Heat-bath dynamics of the paths of a 3-state Markov chain

A doubly infinite sequence of the letters a, b, c is a stationary Markov chain, whose transition matrix is [[2,2,2], [5,0,1], [4,1,1]]/6. At rate 1 each site is redrawn given all the others. Bound the generator's gap Δ in equilibrium.

All bounds are rounded outwards (lower ones down, upper ones up). The percentage width comes from the printed bounds, as does the percentage after “at least”, which is rounded down.

Minus the generator is H = Σhᵢ, with projectors hᵢ = 1 − (conditional average over site i). In each context, with a dot for that site, the odds of a:b:c are
2:5:4 in a·a
2:0:1 in a·b
2:1:1 in a·c
5:0:2 in b·a
10:0:1 in b·b b·c
8:5:4 in c·a
8:0:1 in c·b
8:1:1 in c·c
The moves connect all fillings of 2 or more sites, so only constants are invariant.

Path coupling gives Δ ≥ κ if a one-site difference between two copies always heals faster, by κ, than it spreads. The same update rule extends to forbidden configurations, so the copies may pass through those. The difference heals at rate 1, and spreads at the total variation by which it shifts a neighbour's law. When the site beyond is a, b, c, that is:
difference | left | right | worst total
a/b | 16/33, 15/77, 64/153 | 41/77, 8/33, 9/22 | 235/231
a/c | 7/22, 15/77, 28/85 | 54/187, 2/9, 3/10 | 107/170
b/c | 1/4, 0, 1/10 | 5/17, 2/99, 6/55 | 37/68
So κ = 1 − 235/231 = −4/231, which fails.

H² is H plus anticommutators, and only nearby ones can be negative. They obey {hᵢ,hⱼ} ≥ −c(hᵢ + hⱼ), with c the largest canonical correlation below 1 between the two sites, given the rest. The leading cases, one for each nonzero value:
context | joint weights | c²
a··a | [[4,10,8], [10,0,4], [8,5,4]] | 28798x² − 6969x + 60 = 0, x = 0.233
a··b | [[4,0,2], [10,0,1], [8,0,1]] | 0.0748
a··c | [[4,2,2], [10,0,1], [8,1,1]] | 4840x² − 812x + 3 = 0, x = 0.164
b··a | [[20,50,40], [0,0,0], [8,5,4]] | 0.0563
b··b | [[20,0,10], [0,0,0], [8,0,1]] | 60²/(30·9·28·11) = 10/231
b··c | [[20,10,10], [0,0,0], [8,1,1]] | 9/154
c··a | [[16,40,32], [10,0,4], [8,5,4]] | 66759x² − 12424x + 48 = 0, x = 0.182
c··b | [[16,0,8], [10,0,1], [8,0,1]] | 59/765
c··c | [[16,8,8], [10,0,1], [8,1,1]] | 56100x² − 8041x + 12 = 0, x = 0.142
So c ≤ 0.483: H² ≥ (1 − 2c)H gives Δ ≥ 0.034.

The transfer matrix on a, b, c is [[2,2,2], [5,0,1], [4,1,1]]/6. From (x − 1)(36x² + 18x + 1) = 0 its top eigenvalue is 1, with left vector (29, 12, 14) and right (1, 1, 1). So P(aa) = 29/165, P(ab) = 29/165, P(ac) = 29/165, P(ba) = 2/11, P(bc) = 2/55, P(ca) = 28/165, P(cb) = 7/165, P(cc) = 7/165.

Upper bounds. A test function Σₓe^(ikx)uₓ gives Δ ≤ f/S, its Dirichlet form over its variance, per site. Below, [w] is 1 where the string w occurs and 0 elsewhere. For u = [a] − [b] at k = π, f sums probability × rate × |change|² over one direction of each move that contributes: a(b→a)a 29/198 × 2/11 × 4; a(b→a)c 29/990 × 1/2 × 4; a(c→a)a 58/495 × 2/11 × 1; a(c→a)b 29/990 × 2/3 × 1; a(c→a)c 29/990 × 1/2 × 1; a(c→b)a 58/495 × 5/11 × 1; a(c→b)c 29/990 × 1/4 × 1; b(c→a)a 4/165 × 5/7 × 1; b(c→a)b 1/165 × 10/11 × 1; b(c→a)c 1/165 × 10/11 × 1; c(b→a)a 7/198 × 8/17 × 4; c(b→a)c 7/990 × 4/5 × 4; c(c→a)a 14/495 × 8/17 × 1; c(c→a)b 7/990 × 8/9 × 1; c(c→a)c 7/990 × 4/5 × 1; c(c→b)a 14/495 × 5/17 × 1; c(c→b)c 7/990 × 1/10 × 1. S is the Fourier sum of the covariances at all distances, and both come from unrounded values. The best few distinct bounds from each length of string, with k the best multiple of π/2 or π/3 for each u:
u | mean | covariance at distance 0, 1, … | k | S | f | Δ ≤
[a] | 29/55 | 754/3025, −928/9075, 0.0442 | π | 58/95 | 0.1726 | 0.283
[b] | 12/55 | 516/3025, −144/3025, 173/9075 | π | 348/1045 | 0.133 | 0.400
[a] − [b] | 17/55 | 1966/3025, −839/3025, 0.121 | π | 1706/1045 | 0.433 | 0.266
[a] − [c] | 3/11 | 428/605, −122/605, 442/5445 | π | 292/209 | 0.569 | 0.408
[ab] | 29/165 | 0.145, −841/27225, 0.0179 | π | 232/855 | 0.133 | 0.491
[ba] | 2/11 | 18/121, −4/121, 19/1089 | π | 58/209 | 523/3927 | 0.480
[aba] | 29/198 | 0.125, −841/39204, 377/19602 | π | 0.234 | 0.136 | 0.582
[aca] | 58/495 | 0.103, −0.0137, 0.0123 | π | 1334/7695 | 0.14855 | 0.857
Optimizing u on 2, 3, 4, 5, 6 sites (5, 14, 38, 104, 284 parameters, 0.3 s) gives Δ ≤ 0.2594, 0.2555, 0.25536, 0.25535, 0.25535 at k = π.

Lower bounds. Let εₘ be the least nonzero level of m consecutive terms with the worst fixed boundary. Terms more than 1 apart commute, so their products are ≥ 0, and ‖h‖ ≤ 1. Squaring the block and adding its translates, as Knabe did, then gives Δ ≥ (mεₘ − 1)/(m − 1). Gosset and Mozgunov's weights j(m + 1 − j) on the terms give (35/32)(ε₅ − 1/7) at m = 5. A semidefinite program also finds a γ for which H² − γH splits into positive m-term pieces and positive distant products, so Δ ≥ γ.
m | largest matrix | εₘ ≥ | that boundary | Knabe | Gosset–Mozgunov | unknowns in the program | γ | seconds
2 | 8 | 0.5172 | a…a | 0.0344 | 0.0344 | 17 | 0.157 | 0.03
3 | 22 | 0.4299 | a…a | 0.144 | 0.180 | 178 | 0.244 | 0.07
4 | 60 | 0.3692 | a…a | 0.158 | 0.201 | 1470 | 0.25443 | 1
5 | 164 | 0.3386 | c…a | 0.173 | 0.214 | – | not run | 0.06

So 0.25443 ≤ Δ ≤ 0.25535, a width of 0.36% of the upper bound. The level ε₅ exceeds Δ by at least 32%.